Exactly solvable pieces for the spin-1 Heisenberg model on the bilayer maple-leaf lattice, J = (1, 1, 1/2, 1/2)

Spins 1 sit on the infinite bilayer maple-leaf lattice. Its 2D cell has twelve sites (A1 to A12), and A10(0,−1) is A10 shifted by (0,−1) cells. Each cell's 36 bonds form four symmetry classes:
class 1, J₁ = 1: A1–A2, A1–A4, A2–A4, A3–A5, A3–A10, A5–A10, A6–A9, A6–A12, A7–A8, A7–A11, A8–A11, A9–A12 (in a layer, making triangles)
class 2, J₂ = 1: A1–A10(0,−1), A2–A5(1,0), A3–A4, A6–A11, A7–A9(−1,0), A8–A12(0,1) (in a layer, making dimers)
class 3, J₃ = 1/2: A1–A3(0,−1), A1–A5(1,0), A2–A3, A2–A10(1,0), A4–A5, A4–A10(0,−1), A6–A7, A6–A8(0,−1), A7–A12(−1,0), A8–A9(−1,0), A9–A11, A11–A12(0,1) (in a layer, making hexagons)
class 4, J₄ = 1/2: A1–A12, A2–A9, A3–A11, A4–A6, A5–A7, A8–A10 (rungs, making dimers)
H = Σ J Sᵢ·Sⱼ counts each bond once, with ħ = 1. Bound the ground-state energy per site, e.

Decimal bounds are rounded outwards (lower ones down, upper ones up). Gaps and percentages come from the printed numbers.

Let cₖ be the mean of ⟨S·S⟩ over class k. The classes have 1, 1/2, 1 and 1/2 bonds per site, so e = c₁ + (1/2)c₂ + (1/2)c₃ + (1/4)c₄. An operator inequality on a small piece, averaged over its symmetry copies, constrains c₁, c₂, c₃ and c₄ in any state. Minimizing e under such constraints gives a lower bound. A piece's sites are numbered as listed, and a sum of spins shares its letter with its quantum number.

Single bonds allow −2 ≤ c₁, c₂, c₃, c₄ ≤ 1, so e ≥ −9/2, with the optimum c = (−2, −2, −2, −2).

Stars.
(a) On the four-arm star {A1, A2, A4, A12, A10(0,−1)}, K = S₂+S₃+S₄+S₅ and T = S₁+K give S₁·K = (1/2)T(T+1) − (1/2)K(K+1) − 1, with minimum −5 at (K, T) = (4, 3) (next −4 at (3, 2), then −3 at (2, 1)). Its bonds 1–2, 1–3 (class 1), 1–5 (class 2) and 1–4 (class 4) give 2c₁ + c₂ + c₄ ≥ −5, which the last optimum's −8 violates.
(b) On the five-arm star {A1, A2, A4, A3(0,−1), A5(1,0), A10(0,−1)}, K = S₂+…+S₆ and T = S₁+K give S₁·K = (1/2)T(T+1) − (1/2)K(K+1) − 1, with minimum −6 at (K, T) = (5, 4) (next −5 at (4, 3), then −4 at (3, 2)). Its bonds 1–2, 1–3 (class 1), 1–6 (class 2) and 1–4, 1–5 (class 3) give 2c₁ + c₂ + 2c₃ ≥ −6, which the last optimum's −10 violates.
By (a) and (b), e = (1/4)(2c₁ + c₂ + c₄) + (1/4)(2c₁ + c₂ + 2c₃) ≥ −5/4 − 3/2 = −11/4, now at c = (−3/2, −1, −1, −1).

Simplices.
(c) On the triangle {A1, A4, A10(0,−1)}, T = S₁+S₂+S₃ gives S₁·S₂ + S₁·S₃ + S₂·S₃ = (1/2)T(T+1) − 3, with minimum −3 at T = 0 (next −2 at 1, then 0 at 2). Its bonds 1–2 (class 1), 1–3 (class 2) and 2–3 (class 3) give c₁ + c₂ + c₃ ≥ −3, which the last optimum's −7/2 violates.
The new optimum also rests on a piece of an earlier kind.
(d) On the three-arm star {A1, A2, A4, A12}, K = S₂+S₃+S₄ and T = S₁+K give S₁·K = (1/2)T(T+1) − (1/2)K(K+1) − 1, with minimum −4 at (K, T) = (3, 2) (next −3 at (2, 1), then −2 at (1, 0)). Its bonds 1–2, 1–3 (class 1) and 1–4 (class 4) give 2c₁ + c₄ ≥ −4, which the last optimum's −4 just meets.
By (d) and (c), e = (1/4)(2c₁ + c₄) + (1/2)(c₁ + c₂ + c₃) ≥ −1 − 3/2 = −5/2, now at c = (−1, −1, −1, −2).

Complete multipartite pieces gain nothing, as c = (−1, −1, −1, −2) still satisfies all 5 inequalities kept for these pieces, which aren't listed here.

Pieces with weighted inner bonds.
(e) On the bow tie {A1, A2, A4, A3(0,−1), A10(0,−1)}, K = S₂+S₃, L = S₄+S₅, M = K+L and T = S₁+M give 2S₁·M + S₄·S₅ + S₂·S₃ = T(T+1) − M(M+1) + (1/2)L(L+1) + (1/2)K(K+1) − 6, with minimum −8 at (K, L, M, T) = (1, 1, 2, 1), (1, 2, 3, 2) and (2, 2, 4, 3) (next −7 at (0, 1, 1, 0) and (0, 2, 2, 1)), up to swapping like groups of sites. Its bonds 1–2, 1–3, 2–3, 4–5 (class 1), 1–5 (class 2) and 1–4 (class 3), counted with their weights, give 6c₁ + 2c₂ + 2c₃ ≥ −8, which the last optimum's −10 violates.
(f) On the 5-site piece {A1, A12, A4, A2, A10(0,−1)}, K = S₄+S₅, L = S₃+K, M = S₂+L and T = S₁+M give 2S₁·M + S₃·K = T(T+1) − M(M+1) + (1/2)L(L+1) − (1/2)K(K+1) − 3, with minimum −9 at (K, L, M, T) = (2, 1, 2, 1) and (2, 2, 3, 2) (next −8 at (2, 3, 4, 3)). Its bonds 1–3, 1–4, 3–4 (class 1), 1–5 (class 2), 3–5 (class 3) and 1–2 (class 4), counted with their weights, give 5c₁ + 2c₂ + c₃ + 2c₄ ≥ −9, which the last optimum's −12 violates.
(g) The bow tie {A1, A2, A5(1,0), A4, A10(0,−1)} has the levels of (e). Its bonds 1–2, 1–4 (class 1), 1–5, 2–3 (class 2) and 1–3, 4–5 (class 3), counted with their weights, give 4c₁ + 3c₂ + 3c₃ ≥ −8, which the last optimum's −10 violates.
(h) On the 7-site piece {A1, A4, A12, A2, A5(1,0), A3(0,−1), A10(0,−1)}, K = S₄+S₅, L = S₆+S₇, M = S₂+S₃+K+L and T = S₁+M give 2S₁·M + S₆·S₇ + S₄·S₅ = T(T+1) − M(M+1) + (1/2)L(L+1) + (1/2)K(K+1) − 6, with minimum −12 at (K, L, M, T) = (1, 1, 4, 3), (1, 2, 5, 4) and (2, 2, 6, 5) (next −11 at (0, 1, 3, 2) and (0, 2, 4, 3)), up to swapping like groups of sites. Its bonds 1–2, 1–4, 6–7 (class 1), 1–7, 4–5 (class 2), 1–5, 1–6 (class 3) and 1–3 (class 4), counted with their weights, give 5c₁ + 3c₂ + 4c₃ + 2c₄ ≥ −12, which the last optimum's −16 violates.
By (e), (f), (g) and (h), e = (3/80)(6c₁ + 2c₂ + 2c₃) + (1/16)(5c₁ + 2c₂ + c₃ + 2c₄) + (3/80)(4c₁ + 3c₂ + 3c₃) + (1/16)(5c₁ + 3c₂ + 4c₃ + 2c₄) ≥ −3/10 − 9/16 − 3/10 − 3/4 = −153/80, now at c = (−4/5, −9/10, −7/10, −5/4).

Trial states give upper bounds.
Point the spins in a plane, with A1 at 0°, A2 at 120°, A3 at 0°, A4 at 240°, A5 at 120°, A6 at 60°, A7 at 300°, A8 at 60°, A9 at 300°, A10 at 240°, A11 at 180°, A12 at 180°, and turn them by 120° and 120° per cell along the two axes. Then c₁ = cos 120°, c₂ = cos 120°, c₃ = cos 120° and c₄ = cos 180°, so e ≤ −5/4 = −1.25.
Put A4, A5, A9, A10, A11 and A12 down and A1, A2, A3, A6, A7 and A8 up in every cell. Then 8 of 12, 6 of 6, 4 of 12 and 6 of 6 bonds are antiparallel, so c = (−1/3, −1, 1/3, −1) and e ≤ −11/12 < −0.9166.
On each antiparallel bond, with i up and j down, now apply exp(−2iθ SˣᵢSʸⱼ), and write s = sin θ, u = cos θ. These gates commute, and a partner of spin S shortens a site's mean spin by u^(2S). Summing 2S over a site's partners gives m = 8. With g = uᵐ⁻¹, a gated bond's ⟨S·S⟩ is multiplied by gᵢgⱼ + s(gᵢ + gⱼ), and any other's by u^(2S) for each partner that its ends don't share:
  c₁ = (1/3)u⁸ − (2/3)u¹⁴ − (4/3)su⁷
  c₂ = −u¹⁴ − 2su⁷
  c₃ = (2/3)u¹² − (1/3)u¹⁴ − (2/3)su⁷
  c₄ = −u¹⁴ − 2su⁷
At s = 0.18, c ≈ (−0.4511, −1.1149, 0.1755, −1.1149) and e ≤ −1.1995.
Or isolate the bonds {A1, A2}, {A3, A4}, {A5, A10}, {A6, A11}, {A7, A8} and {A9, A12}, repeated in every cell. Rotation-averaged ground states make all other bonds vanish. So e ≤ (−6 × 2)/12 = −1.

Each row keeps the pieces above it, except in the last column. Gaps run from the exact fractions above to the −5/4 of the coplanar state, relative to its magnitude.
pieces added | inequalities kept for these pieces (the strongest for each left side) | e ≥ | gap | e ≥ from these and single bonds
single bonds | 8 | −4.5000 | 260% | −4.5000
stars | 28 | −2.7500 | 120% | −2.7500
simplices | 2 | −2.5000 | 100% | −2.5000
complete multipartite pieces | 5 | −2.5000 | 100% | −3.3750
pieces with weighted inner bonds | 200 | −1.9125 | 53% | −1.9125
The last column also rests on:
  3c₁ ≥ −3, from equal weights on the triangle {A1, A2, A4}
  2c₁ + c₂ + c₃ ≥ −6, from equal weights on the square {A1, A2, A4, A5(1,0)} (opposite corners first)
  2c₁ + 2c₄ ≥ −6, from equal weights on the square {A1, A6, A4, A12} (opposite corners first)
  2c₃ + 2c₄ ≥ −6, from equal weights on the square {A1, A7(1,0), A12, A5(1,0)} (opposite corners first)
  2c₂ + 2c₄ ≥ −6, from equal weights on the square {A1, A8(0,−1), A12, A10(0,−1)} (opposite corners first)
  for simplices, e = (1/4)c₄ + (1/2)(c₁ + c₂ + c₃) + (1/6)(3c₁) ≥ −1/2 − 3/2 − 1/2 = −5/2
  for complete multipartite pieces, e = (7/16)(2c₁ + c₂ + c₃) + (1/16)(2c₁ + 2c₄) + (1/32)(2c₃ + 2c₄) + (1/32)(2c₂ + 2c₄) ≥ −21/8 − 3/8 − 3/16 − 3/16 = −27/8
Of the inequalities kept in all rows together, 222 aren't printed above, as no bound in the table needs them.

So −1.9125 ≤ e ≤ −1.2500. The coplanar state, with c = (−1/2, −1/2, −1/2, −1), leaves slack 3 in (e), 3 in (f), 3 in (g) and 4 in (h). Multiplied by 3/80, 1/16, 3/80 and 1/16, that is 17%, 28%, 17% and 38% of the gap of 53/80. With e ≤ −5/4, single bonds and the lettered inequalities force c₁ ≥ −1.750.